TE gap above band 4 of a hexagonal photonic crystal of round holes, with plane group p3m1

Light in the plane of an infinite crystal obeys −∇·(∇H/ε) = (2πν)² H, for the field perpendicular to the plane, where ν is 1 over the vacuum wavelength. The cell is spanned by two unit vectors 120° apart. With centres in fractional coordinates, ε = 1 in a disc of radius 0.19 centred at (1/3, 2/3); ε = 1 in discs of radius 0.15 centred at (0.3, 0.15), (0.85, 0.15) and (0.85, 0.7); and ε = 6 elsewhere. Bound max ν₄(k) and min ν₅(k) over the Brillouin zone.

Bounds, including that on |k|, are rounded outwards (lower ones down, upper ones up). So are the percentages that bound gap/midgap, which come from the printed bounds on ν.

Wave vectors are listed in the reciprocal basis, so exp(2πi G·r) is periodic for integers G = (h, j), and |G|² = (4/3)[h² + hj + j²]. The discs fill f = π×0.19²/(√3/2) ≈ 0.130956 and 3×π×0.15²/(√3/2) ≈ 0.24486 of the cell. So 1/ε has mean 0.4798 and Fourier coefficients (5/6) × Σ f F S, where F = 2J₁(x)/x at x = 2π|G| × radius, and S is the mean of exp(−2πi G·r) over the centres. These are the first few, with each entry calculated from unrounded values:

G | G² | x | F | S | coefficient
(1, 0) | 4/3 | 1.38, 1.09 | 0.781, 0.859 | −0.5 − 0.866i, 0.289 + 0.222i | 0.0080 − 0.0348i
(1, 1) | 4 | 2.39, 1.88 | 0.438, 0.617 | 1, −0.301 | 0.0099
(2, 0) | 16/3 | 2.76, 2.18 | 0.307, 0.514 | −0.5 + 0.866i, −0.476 + 0.830i | −0.0666 + 0.1161i
(2, 1) | 28/3 | 3.65, 2.88 | 0.042, 0.266 | −0.5 − 0.866i, −0.074 + 0.407i | −0.0063 + 0.0182i
(3, 0) | 12 | 4.14, 3.26 | −0.056, 0.144 | 1, −0.364 + 0.402i | −0.0168 + 0.0118i
(2, 2) | 16 | 4.78, 3.77 | −0.123, 0.013 | 1, 0.873 | −0.0111
(3, 1) | 52/3 | 4.97, 3.92 | −0.130, −0.019 | −0.5 + 0.866i, 0.214 − 0.119i | 0.0063 − 0.0119i

Write [g] for a function's matrix in the kept plane waves. Ritz's method, with [1/ε], gives upper bounds. By Cauchy–Schwarz, multiplication by a positive g is at least the operator that is [1/g]⁻¹ on those waves and 0 on the rest. Apply that to g = 1/ε − 1/c, with a constant c > 6. The omitted waves then decouple and see ε = c. So replacing [1/ε] by 1/c + [1/g]⁻¹ gives lower bounds, so long as each omitted wave has |k + G|² ≥ cν².

Symmetry and time reversal leave 1/12 of the zone, a triangle with corners Γ = (0, 0), M = (1/2, 0) and K = (1/3, 1/3). There |k| ≤ 0.667, so c = (least omitted |G| − 0.667)²/0.84², rounded down, serves up to ν = 0.84. The usual inverse rule, [ε]⁻¹, is the limit c → ∞, which has no such guarantee. Where a coarse search puts the edges:

waves | next G² | c | ν₄ at K | ν₅ at Γ | ν₅ by the inverse rule | time
19 | 28/3 | 8.08 | [0.564, 0.753] | [0.558, 0.864] | 0.664 | 6 ms
61 | 76/3 | 27 | [0.595, 0.640] | [0.675, 0.765] | 0.683 | 16 ms
199 | 76 | 91.8 | [0.598, 0.617] | [0.686, 0.723] | 0.688 | 0.1 s
595 | 676/3 | 291 | [0.5991, 0.6084] | [0.690, 0.711] | 0.691 | 2.2 s

With 595 waves, the symmetry points and corners have:

k | vacuum ν² | ν₄ | ν₅
Γ | 0, 4/3 (×6) | [0.530, 0.541] | [0.690, 0.711]
M | 1/3 (×2), 1 (×2), 7/3 (×4) | [0.516, 0.527] | [0.786, 0.805]
K | 4/9 (×3), 16/9 (×3) | [0.599, 0.609] | [0.769, 0.790]

The quadratic form is convex in k. So on a triangle, the top Ritz value in the centre's four lowest states is greatest at a corner, and bounds ν₄ from above. Five triangles give ν₄ ≤ 0.635:

corners | its ν there
Γ, M, (1/6, 1/6) | 0.614, 0.579, 0.583
(1/6, 1/6), (1/3, 1/12), (1/4, 1/4) | 0.575, 0.571, 0.601
(1/4, 1/4), (1/3, 1/12), K | 0.598, 0.580, 0.630
(1/3, 1/12), (5/12, 1/6), K | 0.575, 0.588, 0.635
(1/3, 1/12), M, (5/12, 1/6) | 0.562, 0.533, 0.592

For ν₅, take the lower-bound form, replace it by its tangent in k at the centre, and add a large penalty, of rank four, on its own four lowest states there. The least eigenvalue is then at most ν₅², and concave in k, so it's least at a corner. Five triangles give ν₅ ≥ 0.682:

corners | its ν there
Γ, (1/8, 0), (1/12, 1/12) | 0.682, 0.701, 0.703
(1/12, 1/12), (1/4, 0), (1/6, 1/6) | 0.702, 0.725, 0.727
(1/8, 0), (1/4, 0), (1/12, 1/12) | 0.701, 0.727, 0.702
(1/6, 1/6), M, K | 0.717, 0.771, 0.747
(1/4, 0), M, (1/6, 1/6) | 0.728, 0.775, 0.713

Now bisect the worst cell repeatedly, each half keeping its parent's bound if that is better.

triangles | max ν₄ ≤ | min ν₅ ≥ | gap/midgap ≥ | time
1 + 1 | 0.667 | 0.612 | not proved | 1.8 s
5 + 5 | 0.635 | 0.682 | 7.1% | 10 s
20 + 20 | 0.609 | 0.690 | 12.4% | 38 s

So 0.609 < ν < 0.690 has no TE mode. Conversely ν₄ ≥ 0.5991 at K and ν₅ ≤ 0.711 at Γ, which encloses both edges and limits the ratio to 17.1%. Before rounding, the cutoff's uncertainty in those two levels makes up nearly all of the enclosures' combined width. Those two Ritz states hold 93% and 67% of their electric energy where ε = 6.

TM modes fill this gap: band 6 runs from below 0.584 at Γ to above 0.747 at K.

With 301 waves and other sizes:

radius | max ν₄ | min ν₅
0.16, 0.12 | [0.569, 0.577] | [0.604, 0.627]
0.18, 0.14 | [0.586, 0.598] | [0.656, 0.686]
0.2, 0.16 | [0.613, 0.632] | [0.721, 0.755]
0.22, 0.18 | [0.657, 0.685] | [0.797, 0.837]

Raising ε anywhere lowers every frequency, so 0.632 < ν < 0.656 stays free of TE modes even if each radius errs independently by up to 0.01.